Particular solutions in a notched pentagon

The vertices are A(4, 0), B(2, 2), C(5, 2), D(1, 4) and E(0, 1), anticlockwise. Enclose the lowest eigenvalues of the continuum −∇² with hard walls.

Bounds are rounded outwards (lower ones down, upper ones up), and the relative error ε is rounded up.

In polar coordinates about a corner, with θ = 0 on the next side and continuous across the polygon, write [ν] = J_ν(1.96r) sin νθ. If ν is a multiple of 180°/angle, this vanishes on both adjacent sides. The sum u of the terms below solves −∇²u = 1.96²u exactly, and is fitted to be small on the walls. Every fit starts from an accurate finite-element estimate of the level.

corner | angle | terms | r, θ at (1.2, 2) | value there
A | 30.96° | 0.02[5.813] | 3.441, 9.5° | 0.006
B | 315° | 1.46[4/7] − 0.16[8/7] − 0.17[12/7] + 0.07[16/7] − 0.19[20/7] + 0.15[24/7] + 0.94[4] − 0.35[32/7] − 0.74[36/7] | 0.8000, 180.0° | 0.985
C | 26.57° | 0.17[6.776] | 3.800, 26.6° | 0
D | 81.87° | −0.02[2.199] − 0.01[4.397] | 2.010, 24.1° | −0.009
E | 85.60° | 0.04[2.103] + 0.01[4.206] | 1.562, 53.8° | 0.017

side | u at its midpoint, corner by corner | proved bound on its size along the side
AB | 0.0074 − 0.0003 = 0.0071 | 0.012
BC | 0.0051 − 0.0092 = −0.0041 | 0.0068
CD | −0.0025 + 0.0153 − 0.0127 = 0.0001 | 0.026
DE | 0.004 − 0.058 + 0.038 = −0.016 | 0.028
EA | −0.028 + 0.005 = −0.023 | 0.032

On the disc of radius 0.8 about (1.2, 2), the angular mean of u is 0.999 J₀(1.96r), whose square integrates to 0.999²π×0.8²(J₀² + J₁²), with J₀ = 0.474 and J₁ = 0.567 at the rim. So ‖u‖ ≥ 1.04. Then ε = (wall maximum)√area/‖u‖ ≤ 0.032√8.5/1.04 ≤ 0.090, and Moler–Payne puts a level between 1.96²/(1 ± ε), in [3.52, 4.23]. It is λ₁, since finite elements prove λ₂ ≥ 6.37. Longer sums, with the wavenumber refitted, give:

terms | relative error ε | lower | upper | time
16 | 0.073 | 3.59 | 4.17 | 0.3 s
24 | 0.012 | 3.821 | 3.915 | 0.4 s
32 | 0.0034 | 3.854 | 3.882 | 0.6 s
40 | 0.0011 | 3.8638 | 3.8724 | 0.6 s
48 | 0.00037 | 3.8666 | 3.8696 | 0.8 s

With one corner left out and all 32 terms placed at the others, ε is useless without B (ν = 4/7), 0.0031 without C (ν = 6.776), 0.0018 without A (ν = 5.813), 0.0013 without D (ν = 2.199) and 0.0013 without E (ν = 2.103).

Higher levels are enclosed in the same way, and numbered by finite-element bounds on their neighbours.

level | the one before ≤ | the next ≥ | ε, 48 terms | enclosure
2 | 3.87 | 9.47 | 4.1×10⁻⁵ | 6.44072 to 6.44126
3 | 6.45 | 10.8 | 8.6×10⁻⁵ | 9.6323 to 9.6341
4 | 9.64 | 12.9 | 0.00080 | 11.013 to 11.032